Lehmann's bounds on three ¹A′ levels of LiHeH⁴⁺ (equilateral triangle, R = 1.25 bohr)

Two electrons move in the continuum around fixed nuclei: Li, He and H form an equilateral triangle of side R, where R = 1.25. In atomic units Ĥ = h₁ + h₂ + 1/r₁₂, with h = −∇²/2 − 3/r_Li − 2/r_He − 1/r_H. Energies omit the nuclear repulsion, 2/1.25 + 3/1.25 + 6/1.25 = 8.8. The point group is Cs, with Li at (0.55, 0, 0), He at (−0.63, 0.41, 0) and H at (−0.39, −0.82, 0). In the sector ¹A′ (totally symmetric), the levels are E₀ ≤ E₁ ≤ …, with each multiplet counted once. Enclose the lowest few together.

Energy bounds are rounded outwards (lower ones and ρ down, upper ones up), and certified gaps are rounded up. Heights above E₀ and their percentages come from the printed bounds.

The states of h below −0.9 are counted by the eigenvalues above 1 of its Birman–Schwinger kernel. Expanding that in 1950 Sturmians, with a bound on the rest, shows that eigenvalue number 30 is at most 0.964, so there are only 29: 19×a′ + 10×a″. Gaussian orbitals |i⟩ approximate those, and 6×a′ + 3×a″ more allow for correlation. Bounds on their residuals prove h ≥ Σ eᵢ|i⟩⟨i| − 0.9(1 − P), where P projects on all 38. These are the main ones used below, with their radius about the centre of charge, their mean inverse distance from each kind of centre (which shows where they sit) and their e:

orbital | √⟨r²⟩ | ⟨1/r_Li⟩ | ⟨1/r_He⟩ | ⟨1/r_H⟩ | e
1a′ | 0.740 | 2.83 | 0.94 | 0.86 | −7.020
2a′ | 0.991 | 1.16 | 2.04 | 0.87 | −4.852
3a′ | 1.23 | 0.90 | 0.88 | 1.40 | −3.557
4a′ | 1.8 | 0.86 | 0.58 | 0.55 | −2.594
5a′ | 1.6 | 0.83 | 0.87 | 0.68 | −2.281
6a′ | 1.9 | 0.67 | 0.69 | 0.72 | −2.122

Without repulsion a configuration has its bare energy, the sum of its e. A state with an electron outside P is only known to lie above −7.020 − 0.9 = −7.920, a ceiling on every bound from these orbitals. Bazley's projection restores part of the repulsion: by Cauchy–Schwarz, 1/r₁₂ is at least the operator that is (Q r₁₂ Q)⁻¹ on a set Q of configurations and 0 elsewhere, so that replacement lowers every level.

Alone in Q, a configuration is lifted by 1/⟨r₁₂⟩, which is less than its true ⟨1/r₁₂⟩, while the others stay at their bare energies. The lowest few are:

sector | configuration | bare | ⟨r₁₂⟩ | bare + 1/⟨r₁₂⟩ | ⟨1/r₁₂⟩
¹A′ | (1a′)² | −7.020 − 7.020 = −14.040 | 0.7794 | −12.76 | 1.76
¹A′ | 1a′ 2a′ | −7.020 − 4.852 = −11.872 | 1.153 | −11.00 | 1.21
¹A′ | 1a′ 3a′ | −7.020 − 3.557 = −10.577 | 1.309 | −9.81 | 0.973
¹A′ | (2a′)² | −4.852 − 4.852 = −9.704 | 1.092 | −8.79 | 1.28
¹A′ | 1a′ 4a′ | −7.020 − 2.594 = −9.614 | 1.676 | −9.02 | 0.828
¹A′ | 1a′ 5a′ | −7.020 − 2.281 = −9.301 | 1.610 | −8.68 | 0.838
¹A′ | 1a′ 6a′ | −7.020 − 2.122 = −9.142 | 2.021 | −8.65 | 0.665

That projection supplies a ρ ≤ Eₙ. Take the lowest n Ritz functions ψ of K correlated Gaussians, with upper bounds λ and residuals r = (Ĥ − λ)ψ. If their matrix of (Ĥ − x)(Ĥ − ρ) has k negative eigenvalues, then at least k levels lie between x and ρ, so Eₙ₋ₖ > x. That is Lehmann's bound. Even with half its kinetic energy, h is certified to stay above −12.2. So with T the electrons' kinetic energy and any s > 0, Ĥ + c ≥ (T + s)/2 for c = 24.4 + s/2. Dividing the product by Ĥ + c gives a weighted bound, in which (ρ + c)μ takes the place of ‖r‖² when x is near λ, for a certified μ ≥ 2⟨r|(T + s)⁻¹|r⟩. For comparison, "one by one" estimates the gap from applying that to single functions from the top down, each taking as its ρ the better of the result for the level above and Bazley's bound on it.

¹A′ has 25·26/2 (a′⊗a′) + 13·14/2 (a″⊗a″) = 416 configurations. With Q made from the lowest orbitals:

orbitals | size of Q | E₀ ≥ | E₁ ≥ | E₂ ≥ | E₃ ≥
1 | 1 | −12.758 | −11.872 | −10.577 | −9.704
2 | 3 | −12.716 | −10.926 | −10.577 | −9.614
3 | 6 | −12.710 | −10.923 | −9.805 | −9.614
4 | 7 | −12.706 | −10.923 | −9.805 | −9.614
6 | 16 | −12.677 | −10.905 | −9.801 | −9.142
9 | 31 | −12.669 | −10.879 | −9.792 | −8.982
13 | 55 | −12.666 | −10.878 | −9.769 | −8.981
29 | 245 | −12.654 | −10.865 | −9.759 | −8.959
33 | 319 | −12.615 | −10.835 | −9.750 | −8.926
38 | 416 | −12.557 | −10.780 | −9.714 | −8.913

Take n = 3, ρ = −8.913, s = 5 and c = 26.9. In brackets is each Ritz value's gap to its weighted lower bound, with both rounded outwards:

K | λ₀ | λ₁ | λ₂ | seconds
12 | −12.370 (1.311) | −10.579 (2.550) | −9.523 (2.911) | 0.4
24 | −12.428 (0.245) | −10.656 (0.910) | −9.625 (1.758) | 0.8
48 | −12.443 (0.061) | −10.685 (0.187) | −9.663 (0.503) | 2.6
96 | −12.447 (0.013) | −10.692 (0.038) | −9.673 (0.105) | 7.0
192 | −12.4484 (0.0017) | −10.6934 (0.0051) | −9.674 (0.017) | 22
384 | −12.44857 (0.00022) | −10.69361 (0.00066) | −9.6752 (0.0023) | 94

At K = 384, the certified gaps compare with the estimates from the matrix's diagonal alone:

level | ‖r‖²/(ρ − λ) | unweighted gap | μ(ρ + c)/(ρ − λ) | weighted gap | one by one
E₀ | 0.648/3.53557 ≈ 0.18 | 0.19 | 3.96×10⁻⁵·17.987/3.53557 ≈ 0.00020 | 0.00022 | 0.00037
E₁ | 0.711/1.78061 ≈ 0.40 | 0.41 | 6.39×10⁻⁵·17.987/1.78061 ≈ 0.00065 | 0.00066 | 0.0011
E₂ | 0.920/0.7622 ≈ 1.2 | 1.3 | 9.65×10⁻⁵·17.987/0.7622 ≈ 0.0023 | 0.0023 | 0.0023

level | leading configurations (uncertified) | best enclosure | height above E₀
E₀ | (1a′)² 94% | [−12.44879, −12.44857] | —
E₁ | 1a′ 2a′ 92% | [−10.69427, −10.69361] | [1.75430, 1.75518] (±0.025%)
E₂ | 1a′ 3a′ 96% | [−9.6775, −9.6752] | [2.77107, 2.77359] (±0.045%)